Where Temple's bound loses for ¹Σ⁺, ³Σ⁺ and ³Π in BeHeH⁵⁺ (line, R = 2 bohr)

Two electrons move in the continuum around fixed nuclei: Be, He and H lie on a line in that order, with spacing R, where R = 2. In atomic units Ĥ = h₁ + h₂ + 1/r₁₂, with h = −∇²/2 − 4/r_Be − 2/r_He − 1/r_H. Energies omit the nuclear repulsion, 2/2 + 8/2 + 4/4 = 6. The point group is C∞v, of whose rotations about the z axis only multiples of 45° are used to sort the states. In each of the sectors ¹Σ⁺ (totally symmetric), ³Σ⁺ and ³Π (transforming like x), the levels are E₀ ≤ E₁ ≤ …, with each multiplet counted once. How is a trial function's residual spread over kinetic energy, and what does weighting it gain?

Bounds are rounded outwards (lower ones and ρ down, upper ones up), and gaps and percentages come from the printed numbers. Gaps, w and w·m are rounded up, and shares of ‖r‖² down.

Certified lower bounds on the levels of h include −9.256 (1σ), −4.574 (2σ), −3.219 (1π), −3.209 (3σ), −2.941 (4σ), −2.339 (2π) and −1.717 (3π). Their sums bound the levels of Ĥ, as the repulsion is positive. Bazley's projection, 1/r₁₂ ≥ (Q r₁₂ Q)⁻¹ with Q spanned by the pairs of 41 orbitals, restores part of it:

sector | some low configurations without repulsion | Bazley's E₀ ≥ | Bazley's E₁ ≥
¹Σ⁺ | (1σ)² −18.512, 1σ 2σ −13.830, 1σ 3σ −12.465 | −16.386 | −13.264
³Σ⁺ | 1σ 2σ −13.830, 1σ 3σ −12.465, 1σ 4σ −12.197 | −13.278 | −11.748
³Π | 1σ 1π −12.475, 1σ 2π −11.595, 1σ 3π −10.973 | −11.672 | −11.088

For a normalized ψ of K symmetrized correlated Gaussians, λ = ⟨Ĥ⟩ is an upper bound and r = (Ĥ − λ)ψ is the residual. If λ < ρ ≤ E₁, then (Ĥ − E₀)(Ĥ − ρ) ≥ 0, which gives Temple's E₀ ≥ λ − ‖r‖²/(ρ − λ). Even with half its kinetic energy, h is certified to stay above −19.7. So with T the electrons' kinetic energy and any s > 0, Ĥ + c ≥ (T + s)/2 for c = 39.4 + s/2. Dividing the product by Ĥ + c discounts the residual's short wavelengths, and gives the weighted bound E₀ ≥ λ − μ(ρ + c)/(ρ − λ) for a certified μ ≥ 2⟨r|(T + s)⁻¹|r⟩. Both norms are rounded up far enough to cover the rounding of λ.

Both norms come from m(t) = ⟨r|exp(−tT)|r⟩, in which kinetic energies above about 1/t are damped: ‖r‖² = m(0), and μ must be at least 2∫exp(−st)m(t)dt over t > 0. That integrand is convex, so trapezoids overestimate it, and any μ ≥ Σ w·m will do. The weight w is exp(−st) times the lengths of the intervals beside t, with 2/s for the unbounded one. Each sector's first table has m for several bases, and that sum for the largest, all rounded up. Its second compares some smaller bases' gaps with their error, estimated by the height δ of their λ above the best one.

¹Σ⁺ has ρ = −13.264, s = 10 and c = 44.4:

t | m, K = 8 | m, K = 32 | m, K = 128 | w | w·m
0 | 39.6 | 6.63 | 1.22 | 2.00×10⁻⁷ | 2.44×10⁻⁷
2×10⁻⁷ | not computed | not computed | 0.107 | 1.00×10⁻⁶ | 1.07×10⁻⁷
1×10⁻⁶ | not computed | not computed | 0.0139 | 4.80×10⁻⁶ | 6.68×10⁻⁸
5×10⁻⁶ | not computed | 0.863 | 0.00269 | 1.90×10⁻⁵ | 5.12×10⁻⁸
2×10⁻⁵ | 21.5 | 0.274 | 0.00103 | 9.50×10⁻⁵ | 9.79×10⁻⁸
0.0001 | 9.37 | 0.0875 | 0.000368 | 0.000480 | 1.77×10⁻⁷
0.0005 | 2.13 | 0.0214 | 0.000116 | 0.00190 | 2.21×10⁻⁷
0.002 | 0.624 | 0.00618 | 3.67×10⁻⁵ | 0.00932 | 3.43×10⁻⁷
0.01 | 0.105 | 0.00161 | 7.75×10⁻⁶ | 0.0435 | 3.38×10⁻⁷
0.05 | 0.0171 | 0.000288 | 1.05×10⁻⁶ | 0.116 | 1.22×10⁻⁷
0.2 | 0.00318 | 4.46×10⁻⁵ | 1.36×10⁻⁷ | 0.0474 | 6.45×10⁻⁹

The sum is at most 1.78×10⁻⁶. With μ = 1.78×10⁻⁶ and λ = −16.1653336 the gap is 1.78×10⁻⁶·31.136/2.9013336 ≤ 0.0000192, against Temple's 1.22/2.9013336 ≤ 0.421. So E₀ ∈ [−16.1653528, −16.1653336].

K | λ | δ | ‖r‖² | μ | Temple gap/δ | weighted gap/δ
2 | −15.825 | 0.340 | 119 | 0.711 | 137 | 25
4 | −16.086 | 0.0793 | 75.0 | 0.176 | 335 | 24
8 | −16.154 | 0.0113 | 39.6 | 0.0240 | 1213 | 23
16 | −16.1637 | 0.00163 | 18.8 | 0.00388 | 3978 | 26
32 | −16.16520 | 0.000134 | 6.63 | 0.000322 | 17054 | 26

³Σ⁺ has ρ = −11.748, s = 10 and c = 44.4:

t | m, K = 16 | m, K = 64 | m, K = 256 | w | w·m
0 | 18.4 | 3.18 | 0.851 | 2.00×10⁻⁷ | 1.71×10⁻⁷
2×10⁻⁷ | not computed | not computed | 0.107 | 1.00×10⁻⁶ | 1.07×10⁻⁷
1×10⁻⁶ | not computed | not computed | 0.0142 | 4.80×10⁻⁶ | 6.82×10⁻⁸
5×10⁻⁶ | not computed | 0.413 | 0.00341 | 1.90×10⁻⁵ | 6.48×10⁻⁸
2×10⁻⁵ | not computed | 0.187 | 0.00138 | 9.50×10⁻⁵ | 1.32×10⁻⁷
0.0001 | 3.53 | 0.0578 | 0.000600 | 0.000480 | 2.88×10⁻⁷
0.0005 | 1.42 | 0.0153 | 0.000265 | 0.00190 | 5.04×10⁻⁷
0.002 | 0.473 | 0.00465 | 0.000103 | 0.00932 | 9.60×10⁻⁷
0.01 | 0.0933 | 0.00107 | 2.04×10⁻⁵ | 0.0435 | 8.88×10⁻⁷
0.05 | 0.0159 | 0.000213 | 2.18×10⁻⁶ | 0.116 | 2.53×10⁻⁷
0.2 | 0.00334 | 3.32×10⁻⁵ | 2.31×10⁻⁷ | 0.0474 | 1.10×10⁻⁸

The sum is at most 3.45×10⁻⁶. With μ = 3.45×10⁻⁶ and λ = −13.2702822 the gap is 3.45×10⁻⁶·32.652/1.5222822 ≤ 0.0000741, against Temple's 0.851/1.5222822 ≤ 0.560. So E₀ ∈ [−13.2703563, −13.2702822].

K | λ | δ | ‖r‖² | μ | Temple gap/δ | weighted gap/δ
1 | −11.759 | 1.51 | 79.4 | 2.13 | 4780 | 4187
2 | −12.740 | 0.530 | 77.9 | 0.729 | 148 | 45
4 | −13.121 | 0.149 | 56.6 | 0.241 | 277 | 38
8 | −13.230 | 0.0403 | 34.5 | 0.0611 | 578 | 33
32 | −13.2692 | 0.00108 | 9.48 | 0.00214 | 5770 | 43

³Π has ρ = −11.088, s = 10 and c = 44.4 (its Gaussians also reach ³Φ, which Bazley's bound puts above −10.306):

t | m, K = 16 | m, K = 64 | m, K = 256 | w | w·m
0 | 16.6 | 2.79 | 1.45 | 1.00×10⁻⁶ | 1.45×10⁻⁶
1×10⁻⁶ | not computed | not computed | 0.0941 | 5.00×10⁻⁶ | 4.71×10⁻⁷
5×10⁻⁶ | not computed | 0.349 | 0.0143 | 1.90×10⁻⁵ | 2.72×10⁻⁷
2×10⁻⁵ | 6.87 | 0.150 | 0.00525 | 9.50×10⁻⁵ | 4.99×10⁻⁷
0.0001 | 2.41 | 0.0534 | 0.00212 | 0.000480 | 1.02×10⁻⁶
0.0005 | 0.727 | 0.0185 | 0.000828 | 0.00190 | 1.58×10⁻⁶
0.002 | 0.235 | 0.00632 | 0.000313 | 0.00932 | 2.92×10⁻⁶
0.01 | 0.0565 | 0.00154 | 8.37×10⁻⁵ | 0.0435 | 3.65×10⁻⁶
0.05 | 0.0130 | 0.000278 | 1.66×10⁻⁵ | 0.116 | 1.93×10⁻⁶
0.2 | 0.00254 | 4.36×10⁻⁵ | 2.68×10⁻⁶ | 0.0474 | 1.28×10⁻⁷

The sum is at most 1.40×10⁻⁵. With μ = 1.40×10⁻⁵ and λ = −11.653792 the gap is 1.40×10⁻⁵·33.312/0.565792 ≤ 0.000825, against Temple's 1.45/0.565792 ≤ 2.57. So E₀ ∈ [−11.654617, −11.653792].

K | λ | δ | ‖r‖² | μ | Temple gap/δ | weighted gap/δ
2 | −11.297 | 0.357 | 72.4 | 0.535 | 970 | 239
4 | −11.541 | 0.113 | 52.1 | 0.158 | 1018 | 103
8 | −11.620 | 0.0338 | 27.9 | 0.0422 | 1552 | 78

At most 2.72 m(t) of ‖r‖² can lie at kinetic energies T < 1/t, so the rest lies higher. That share is shown for the largest basis, using a lower bound on its ‖r‖². The table also gives the factors by which the error and the two norms fall as K grows, and the enclosure's width relative to the ionization energy (the ion's ground energy, from a separate trial function, less this level's upper bound: −9.253 + 16.165 = 6.912 for ¹Σ⁺, −9.253 + 13.270 = 4.017 for ³Σ⁺, −9.253 + 11.653 = 2.400 for ³Π).

sector | share of ‖r‖² | K | δ falls by | μ by | ‖r‖² by | width | seconds for the largest basis
¹Σ⁺ | 1 − 2.72·0.107/1.21 ≥ 75% at T > 5000000 | 8 → 32 | 84 | 75 | 6.0 | 0.00028% | 14
³Σ⁺ | 1 − 2.72·0.0142/0.849 ≥ 95% at T > 1000000 | 4 → 32 | 138 | 113 | 6.0 | 0.0018% | 49
³Π | 1 − 2.72·0.0941/1.43 ≥ 82% at T > 1000000 | 2 → 8 | 11 | 13 | 2.6 | 0.034% | 80